Testing 15 moments of five fermion modes

The c are fermion operators, and n = c†c. Does any state have these means?
  (a) ⟨n₁⟩ = 0.7, ⟨n₃⟩ = 0.76, ⟨n₄⟩ = 0.48, ⟨n₁n₂⟩ = 0.18, ⟨n₁n₃⟩ = 0.28, ⟨n₁n₄⟩ = 0.22, ⟨n₁n₅⟩ = 0.02, ⟨n₂n₃⟩ = 0.28, ⟨n₂n₄⟩ = 0.02, ⟨n₄n₅⟩ = 0.02, ⟨c†₁c₃⟩ = 0.14, ⟨n₂c†₁c₃⟩ = 0.48, ⟨n₂c†₁c₄⟩ = 0.24, ⟨c†₁c†₅c₄c₂⟩ = −0.02, ⟨c†₂c†₄c₅c₃⟩ = 0.26
  (b) ⟨n₁⟩ = 0.24, ⟨n₃⟩ = 0.44, ⟨n₄⟩ = 0.3, ⟨n₁n₂⟩ = 0, ⟨n₁n₃⟩ = 0.04, ⟨n₁n₄⟩ = 0.16, ⟨n₁n₅⟩ = 0.24, ⟨n₂n₃⟩ = 0.26, ⟨n₂n₄⟩ = 0.04, ⟨n₄n₅⟩ = 0.16, ⟨c†₁c₃⟩ = −0.18, ⟨n₂c†₁c₃⟩ = 0, ⟨n₂c†₁c₄⟩ = 0.1, ⟨c†₁c†₅c₄c₂⟩ = 0.06, ⟨c†₂c†₄c₅c₃⟩ = 0
  (c) ⟨n₁⟩ = 0.5, ⟨n₃⟩ = 0.05, ⟨n₄⟩ = 0.5, ⟨n₁n₂⟩ = 0.2, ⟨n₁n₃⟩ = 0.05, ⟨n₁n₄⟩ = 0.45, ⟨n₁n₅⟩ = 0.3, ⟨n₂n₃⟩ = 0, ⟨n₂n₄⟩ = 0.2, ⟨n₄n₅⟩ = 0.05, ⟨c†₁c₃⟩ = 0.2, ⟨n₂c†₁c₃⟩ = −0.1, ⟨n₂c†₁c₄⟩ = −0.1, ⟨c†₁c†₅c₄c₂⟩ = 0.1, ⟨c†₂c†₄c₅c₃⟩ = −0.1
  (d) ⟨n₁⟩ = 0.64, ⟨n₃⟩ = 0.72, ⟨n₄⟩ = 0.48, ⟨n₁n₂⟩ = 0.22, ⟨n₁n₃⟩ = 0.34, ⟨n₁n₄⟩ = 0.3, ⟨n₁n₅⟩ = 0.32, ⟨n₂n₃⟩ = 0.26, ⟨n₂n₄⟩ = 0.16, ⟨n₄n₅⟩ = 0.18, ⟨c†₁c₃⟩ = 0.1, ⟨n₂c†₁c₃⟩ = 0.06, ⟨n₂c†₁c₄⟩ = −0.34, ⟨c†₁c†₅c₄c₂⟩ = −0.36, ⟨c†₂c†₄c₅c₃⟩ = 0

(a) For A = x₁·n₁c₂ + x₂·c†₁c₄c₂ + x₃·c†₃c₂c₁ + x₄·c†₄c₅c₁ with real x, every state has ⟨A†A + AA†⟩ = xᵀMx ≥ 0 (the T2 condition). Here Mᵢⱼ is the real part of ⟨Oᵢ†Oⱼ + OⱼOᵢ†⟩, for the operators O in A. The given means are real, so the adjoint of each operator has the same mean:
  M₁₁ = ⟨n₁⟩; M₁₂ = ⟨n₂c†₁c₄⟩; M₁₃ = −⟨c†₁c₃⟩ + ⟨n₂c†₁c₃⟩; M₁₄ = −⟨c†₁c†₅c₄c₂⟩
  M₂₂ = ⟨n₁⟩ − ⟨n₁n₂⟩ − ⟨n₁n₄⟩ + ⟨n₂n₄⟩; M₂₃ = 0; M₂₄ = 0
  M₃₃ = ⟨n₃⟩ + ⟨n₁n₂⟩ − ⟨n₁n₃⟩ − ⟨n₂n₃⟩; M₃₄ = ⟨c†₂c†₄c₅c₃⟩
  M₄₄ = ⟨n₄⟩ − ⟨n₁n₄⟩ + ⟨n₁n₅⟩ − ⟨n₄n₅⟩
With the given numbers, M = [[0.7, 0.24, 0.34, 0.02], [0.24, 0.32, 0, 0], [0.34, 0, 0.38, 0.26], [0.02, 0, 0.26, 0.26]]. No principal 2 × 2 minor is negative. Completing squares,
  50xᵀMx = (3x₁ + 4x₂)² + (1/13)(x₁ + 13x₃ + 13x₄)² + (2/3)(8x₁ + 3x₃)² − (653/39)x₁².

The squared forms are independent, so a negative coefficient makes xᵀMx negative for some x, and no state has these means. For example, A = n₁c₂ − c†₁c₄c₂ − 2c†₃c₂c₁ + c†₄c₅c₁ demands 2⟨n₁⟩ + 4⟨n₃⟩ + ⟨n₄⟩ + 4⟨c†₁c₃⟩ + 3⟨n₁n₂⟩ − 4⟨n₁n₃⟩ − 2⟨n₁n₄⟩ + ⟨n₁n₅⟩ − 4⟨n₂n₃⟩ + ⟨n₂n₄⟩ − ⟨n₄n₅⟩ − 4⟨n₂c†₁c₃⟩ − 2⟨n₂c†₁c₄⟩ − 2⟨c†₁c†₅c₄c₂⟩ − 4⟨c†₂c†₄c₅c₃⟩ ≥ 0, but 2·0.7 + 4·0.76 + 0.48 + 4·0.14 + 3·0.18 − 4·0.28 − 2·0.22 + 0.02 − 4·0.28 + 0.02 − 0.02 − 4·0.48 − 2·0.24 − 2·(−0.02) − 4·0.26 = −0.04.

(b) With the given numbers, M = [[0.24, 0.1, 0.18, −0.06], [0.1, 0.12, 0, 0], [0.18, 0, 0.14, 0], [−0.06, 0, 0, 0.22]]. Completing squares,
  50xᵀMx = (1/6)(5x₁ + 6x₂)² + (1/7)(9x₁ + 7x₃)² + (1/11)(−3x₁ + 11x₄)² − (2105/462)x₁².

No state has these means: A = n₁c₂ − c†₁c₄c₂ − c†₃c₂c₁ demands 2⟨n₁⟩ + ⟨n₃⟩ + 2⟨c†₁c₃⟩ − ⟨n₁n₃⟩ − ⟨n₁n₄⟩ − ⟨n₂n₃⟩ + ⟨n₂n₄⟩ − 2⟨n₂c†₁c₃⟩ − 2⟨n₂c†₁c₄⟩ ≥ 0, but 2·0.24 + 0.44 + 2·(−0.18) − 0.04 − 0.16 − 0.26 + 0.04 − 2·0.1 = −0.06.

(c) With the given numbers, M = [[0.5, −0.1, −0.3, −0.1], [−0.1, 0.05, 0, 0], [−0.3, 0, 0.2, −0.1], [−0.1, 0, −0.1, 0.3]]. Completing squares,
  20xᵀMx = (−2x₁ + x₂)² + (−3x₁ + 2x₃ − x₄)² + 5(−x₁ + x₄)² − 8x₁².

No state has these means: A = n₁c₂ + c†₁c₄c₂ + c†₃c₂c₁ demands 2⟨n₁⟩ + ⟨n₃⟩ − 2⟨c†₁c₃⟩ − ⟨n₁n₃⟩ − ⟨n₁n₄⟩ − ⟨n₂n₃⟩ + ⟨n₂n₄⟩ + 2⟨n₂c†₁c₃⟩ + 2⟨n₂c†₁c₄⟩ ≥ 0, but 2·0.5 + 0.05 − 2·0.2 − 0.05 − 0.45 + 0.2 + 2·(−0.1) + 2·(−0.1) = −0.05.

(d) With the given numbers, M = [[0.64, −0.34, −0.04, 0.36], [−0.34, 0.28, 0, 0], [−0.04, 0, 0.34, 0], [0.36, 0, 0, 0.32]]. Completing squares,
  50xᵀMx = (1/4)(9x₁ + 8x₄)² + (1/14)(−17x₁ + 14x₂)² + (1/17)(−2x₁ + 17x₃)² − (4345/476)x₁².

No state has these means: A = n₁c₂ + c†₁c₄c₂ − c†₄c₅c₁ demands 2⟨n₁⟩ + ⟨n₄⟩ − ⟨n₁n₂⟩ − 2⟨n₁n₄⟩ + ⟨n₁n₅⟩ + ⟨n₂n₄⟩ − ⟨n₄n₅⟩ + 2⟨n₂c†₁c₄⟩ + 2⟨c†₁c†₅c₄c₂⟩ ≥ 0, but 2·0.64 + 0.48 − 0.22 − 2·0.3 + 0.32 + 0.16 − 0.18 + 2·(−0.34) + 2·(−0.36) = −0.16.